Blume–Emery–Griffiths model on the square bilayer, with J₁, J₁′, J₂′, K₁ and D

The infinite square bilayer consists of the integer points (x, y, z) with z = 0 or 1, with metric R² = x² + y² + z². Each site has a spin S = 0 or ±1, and H = Σ J SᵢSⱼ + Σ K Sᵢ²Sⱼ² + Σ D Sᵢ², counting each pair once, with couplings labelled by symmetry class.

class | R² | example | pairs per site
1 | 1 | (0,0,0) to (1,0,0), Δz = 0 | 2
1′ | 1 | (0,0,0) to (0,0,1), Δz = ±1 | 1/2
2′ | 2 | (0,0,0) to (1,1,0), Δz = 0 | 2

Bound the ground-state energy per site, E₀, for (J₁, J₁′, J₂′, K₁, D) = (−3, −3, 2, −1, 6), (4, 3, 3, 1, −1), (3, −3, 1, 2, 4) and (3, −3, −1, 1, 1).

With spatial averages Q = ⟨S²⟩, C = ⟨SᵢSⱼ⟩ and X = ⟨Sᵢ²Sⱼ²⟩, the energy per site is E = 2J₁C₁ + (1/2)J₁′C₁′ + 2J₂′C₂′ + 2K₁X₁ + DQ. An inequality that holds in every state of a small cluster can be averaged over all the cluster's symmetry images. That makes it a linear constraint on these moments in any configuration, periodic or not. Below, a, b, c, … are the values on a cluster's sites, in order, and brackets give the classes of their pairs. Each step adds a constraint that the last optimum violates, and minimizes E again. The steps were picked from a wider search, with the final certificate known.

For (−3, −3, 2, −1, 6), E = 6Q − 6C₁ − (3/2)C₁′ + 4C₂′ − 2X₁. Term by term, E ≥ −27/2 at the moments (Q, C₁, C₁′, C₂′, X₁) = (0, 1, 1, −1, 1).
On the pair a (0,0,0), b (1,0,0) [in class 1], the integer N = a−b has ⟨N⟩ = 0 and ⟨N²⟩ = 2Q − 2C₁, so N(N−1) ≥ 0 gives L₁ = Q − C₁ ≥ 0. It was −1 at the last optimum; now linear programming gives E ≥ −15/2 at (0, 0, 1, −1, 1).
On (0,0,0), (0,0,1) [in class 1′], (a−b)(a−b−1) ≥ 0 gives L₂ = Q − C₁′ ≥ 0. It was −1, but (1, 1, 1, −1, 1) still reaches −15/2.
On the right triangle a (0,0,0), b (1,0,0), c (0,1,0) [ab, ac in class 1; bc in 2′], (2a−b−c)(2a−b−c−1) ≥ 0 gives L₃ = 3Q − 4C₁ + C₂′ ≥ 0. It was −2; now E ≥ −9/2 at (0, −1/4, 0, −1, 1).
On (0,0,0), (1,1,0) [in class 2′], a² + b² + 2ab ≥ 0 in all 3² states, so L₄ = Q + C₂′ ≥ 0. It was −1, but (1, 1/2, 1, −1, 1) still reaches −9/2.
On the sites of L₃, 2a² + b² + c² − 2ab − 2ac + 2bc − a²b² − a²c² ≥ 0 in all 3³ states, so L₅ = 2Q − 2C₁ + C₂′ − X₁ ≥ 0. It was −1; now E ≥ −5/2 at (1, 1/2, 1, −1, 0).
On the sites of L₁, −a² − b² + a²b² ≥ −1 in all 3² states, so L₆ = 1 − 2Q + X₁ ≥ 0. It was −1; now E ≥ −3/2 at (1, 0, 1, −1, 1).
The certificate is E + 3/2 = (3/2)L₂ + (1/2)L₄ + 3L₅ + L₆ + (1/2)(1 + C₂′), in which no term is negative. From above, a search of periodic cells suggests S = −1 where y ≡ 0 mod 2; otherwise S = +1 (4-site cell). Per cell SᵢSⱼ sums to 0 over 8, 2 over 2 and −8 over 8 pairs, which matches the optimum, so E₀ = −3/2.
Relative to the ordering energy (a uniformly random configuration’s energy minus this one’s), 28/9 + 3/2 = 83/18, the gap went 260%, 130%, 130%, 65%, 65%, 22%, 0, and dropping one constraint reopens it to 11% (L₂), 5.4% (L₄), 65% (L₅) or 22% (L₆). For general couplings the multipliers are −J₁′/2 on L₂, (J₁′ + 8K₁ + 2D)/2 on L₄, −J₁ on L₅, 2K₁ − J₁ on L₆ and (2J₁ − J₁′ + 4J₂′ − 8K₁ − 2D)/2 on (1 + C₂′). Varying J₁′ alone, the proof holds for −4 ≤ J₁′ ≤ −2.

For (4, 3, 3, 1, −1), E = −Q + 8C₁ + (3/2)C₁′ + 6C₂′ + 2X₁. With L₁ to L₆, E ≥ −29/2 at (1, −1, −1, −1, 1).
On the sites of L₃, 2a² + b² + c² + 2ab + 2ac + 2bc − a²b² − a²c² ≥ 0 in all 3³ states, so L₇ = 2Q + 2C₁ + C₂′ − X₁ ≥ 0. It was −2; now E ≥ −7 at (1/2, −1/4, −1, −1/2, 0).
On the sites of L₁, ab + a²b² ≥ 0 in all 3² states, so L₈ = C₁ + X₁ ≥ 0. It was −1/4; now E ≥ −69/10 at (3/5, −1/5, −1, −3/5, 1/5).
On the sites of L₂, a² + b² + 2ab ≥ 0 in all 3² states, so L₉ = Q + C₁′ ≥ 0. It was −2/5; now E ≥ −13/2 at (1, 0, −1, −1, 1).
The certificate is E + 13/2 = 2L₄ + 6L₆ + 4L₇ + L₉ + (1/2)(1 + C₁′). Take S = −1 where y + z ≡ 0 mod 2; otherwise S = +1 (4-site cell). Per cell SᵢSⱼ sums to 0 over 8, −2 over 2 and −8 over 8 pairs, which matches the optimum, so E₀ = −13/2.
Relative to the ordering energy, 2/9 + 13/2 = 121/18, the gap went 119%, 7.4%, 6.0%, 0, and dropping one constraint reopens it to 11% (L₄), 60% (L₆), 119% (L₇) or 6.0% (L₉). The simpler choice of S = 0 everywhere has moments (0, 0, 0, 0, 0), so the certificate's nonzero terms are L₆ = 1 and 1 + C₁′ = 1, and it lies 6·1 + (1/2)·1 = 13/2 above the lower bound.

For (3, −3, 1, 2, 4), E = 4Q + 6C₁ − (3/2)C₁′ + 2C₂′ + 4X₁. With L₁ to L₉, E ≥ −1/10 at (3/5, −1/5, 3/5, −3/5, 1/5).
On the sites of L₃, b² + c² + ab + ac + 2bc ≥ 0 in all 3³ states, so L₁₀ = Q + C₁ + C₂′ ≥ 0. It was −1/5; now E ≥ 0 at (0, 0, 0, 0, 0).
The certificate is E = (3/2)L₂ + 4L₈ + 2L₁₀ + (1/2)Q. Take S = 0 everywhere. Per cell SᵢSⱼ sums to 0 over 4, 0 over 1 and 0 over 4 pairs, which matches the optimum, so E₀ = 0.
Relative to the ordering energy, 40/9, the gap went 2.3%, 0, and dropping one constraint reopens it to 34% (L₂), 62% (L₈) or 2.3% (L₁₀). For general couplings the multipliers are −J₁′/2 on L₂, J₁ − J₂′ − K₁ on L₇, J₁ − J₂′ + K₁ on L₈, 3J₂′ + K₁ − J₁ on L₁₀ and (J₁′ + 2K₁ + 2D − 2J₁ − 2J₂′)/2 on Q. Varying D alone, the proof holds for D ≥ 7/2. Below 7/2 the structure is beaten by S = −1 at (0,0,0), (0,0,1); S = +1 at (1,1,0), (1,1,1); otherwise S = 0, with periods (2,0,0), (0,2,0) (8-site cell), with moments (1/2, 0, 1/2, −1/2, 0).

For (3, −3, −1, 1, 1), E = Q + 6C₁ − (3/2)C₁′ − 2C₂′ + 2X₁. With L₁ to L₁₀, E ≥ −13/2 at (1, −1, 1, 1, 1).
The certificate is E + 13/2 = L₂ + 2L₈ + 4(1 + C₁) + (1/2)(1 − C₁′) + 2(1 − C₂′). Take S = −1 where x + y ≡ 0 mod 2; otherwise S = +1 (4-site cell). Per cell SᵢSⱼ sums to −8 over 8, 2 over 2 and 8 over 8 pairs, which matches the optimum, so E₀ = −13/2.
Relative to the ordering energy, 14/9 + 13/2 = 145/18, dropping one constraint reopens the gap to 22% (L₈). Dropping just L₂ costs nothing. As X₁ = 1 + L₈ − (1 + C₁), and X₁ ≤ 1 always, any configuration within ε of E₀ has 1 − (1/4)ε ≤ X₁ ≤ 1.

The searches whose results were kept took 0.2 s.